Is FZnI linear or bent?

Let ρ be the departure of the F–Zn–I angle of FZnI from 180°, in radians, and model the bend as motion in a whole plane with radius ρ. In cm⁻¹,

H = −0.563∇² + V, V = 5912ρ² − 572ρ⁴ + 302ρ⁶.

V was fitted to MP2/def2-TZVPP energies along a relaxed scan to ρ = 0.8 (rms error under 0.5 cm⁻¹), and K = 0.563 comes from the mass-weighted length of that path's inner part; the rounded numbers define H. Its levels E(n, ℓ) have n radial nodes and angular momentum ℓ. Bound γ = 1 − 4[E(0,1) − E(0,0)]/[E(1,0) − E(0,0)], which is −1 for a harmonic linear molecule and +1 for a rigidly bent one. All claims are about this model, not about experiment.

Bounds, including derived ones, are rounded outwards (lower ones down, upper ones up). Slacks come from the printed numbers.

V is lowest at 180°, with harmonic quantum 2√(0.563·5912) = 115.4. Put t = ρ². The uncertainty relation in sector ℓ is ⟨−∇²⟩⟨t⟩ ≥ (ℓ + 1)², so a line under V(t) gives a bound. V exceeds its tangent at t = b by (−572 + 604b + 302t)(t − b)², which is nonnegative only for b ≥ 0.947. For ℓ = 0, b = 0.9471 gives −0.04 + 2√(0.563·5641.1982), so E(0,0) ≥ 112.6. For ℓ = 1, b = 0.9471 gives −0.04 + 4√(0.563·5641.1982), so E(0,1) ≥ 225.3. For ℓ = 2, b = 0.948 gives −0.53 + 6√(0.563·5641.7138), so E(0,2) ≥ 337.6.

From above, the radial function ρ^p exp(−kt) has ⟨tʲ⟩ = (p + 1)…(p + j)/(2k)ʲ and kinetic energy 2Kk(1 + ℓ²/p), or 2Kk at ℓ = 0. For ℓ = 0, p = 0 and k = 51.1 give kinetic energy 57.53860 and ⟨V⟩ = 57.84736 − 0.10953 + 0.00170, so E(0,0) ≤ 115.2782. For ℓ = 1, p = 1 and k = 51.1 give kinetic energy 115.07720 and ⟨V⟩ = 115.69472 − 0.32858 + 0.00679, so E(0,1) ≤ 230.4502. For ℓ = 2, p = 2 and k = 51 give kinetic energy 172.27800 and ⟨V⟩ = 173.88235 − 0.65975 + 0.01707, so E(0,2) ≤ 345.5177.

Barta's bound, the least local energy Hψ/ψ of a nodeless radial function, can follow the shape of V. The function exp(−44.44288t)(1 + 0.355t)^(−19) has local energy

(115.275 + 82.3723t + 0.691297t² + 80.3703t³ + 142.334t⁴ + 38.0596t⁵)/(1 + 0.355t)²,

which dips to 115.27511 at t = 0 and 115.27521 at t = 0.072. The table gives its minimum, checked by Sturm's theorem, and each bound's slack, which is its distance to the opposite bound in the last row of the final table, relative to the zero-point energy 115.3.

ℓ | Barta's function | bound | slack | slack of the tangent | slack from above
0 | exp(−44.44288t)(1 + 0.355t)^(−19) | 115.2751 | 0.0026% | 2.3% | 0.00012%
1 | ρ exp(−47.099t)(1 + 0.607t)^(−6.7) | 230.4488 | 0.0011% | 4.5% | 0.00013%
2 | ρ² exp(−48.6297t)(1 + 1.09t)^(−2.3) | 345.472 | 0.039% | 6.9% | 0.00028%

E(1,0) has a node, so Barta's bound does not reach it. Write V = −7.225344 + 5648.7296ρ² + (7.84 + 302ρ²)(ρ² − 0.96)², and replace the square of R = ρ² − 0.96 by RPR ≤ R², where P projects on N states of the oscillator in front (and likewise for ρR, with ρ times those states), as Bazley and Fox do. That lowers every level and leaves a finite matrix. With Ritz values from above, in N + 2 states:

N | E(0,0) | E(0,1) | E(0,2) | E(1,0) | γ | time
1 | [115.2724, 115.2781] | [230.437, 230.451] | [345.495, 345.518] | [333, 346] | [−1.12, −0.99] | 10 ms
2 | [115.27806, 115.27807] | [230.45003, 230.45006] | [345.51735, 345.51739] | [345.388, 345.413] | [−1.00204, −1.00181] | 10 ms
3 | [115.27806, 115.27807] | [230.45005, 230.45006] | [345.51738, 345.51739] | [345.41282, 345.41287] | [−1.00182, −1.00181] | 10 ms

So in this model FZnI is close to the linear limit. E(1,0) − E(0,2), which is zero for an oscillator, lies in [−0.10457, −0.10451].

Gaps and ratios use the printed bounds unless stated. Intermediate decimals and uncertified values are each rounded from full precision. The verdict uses the row N = 3.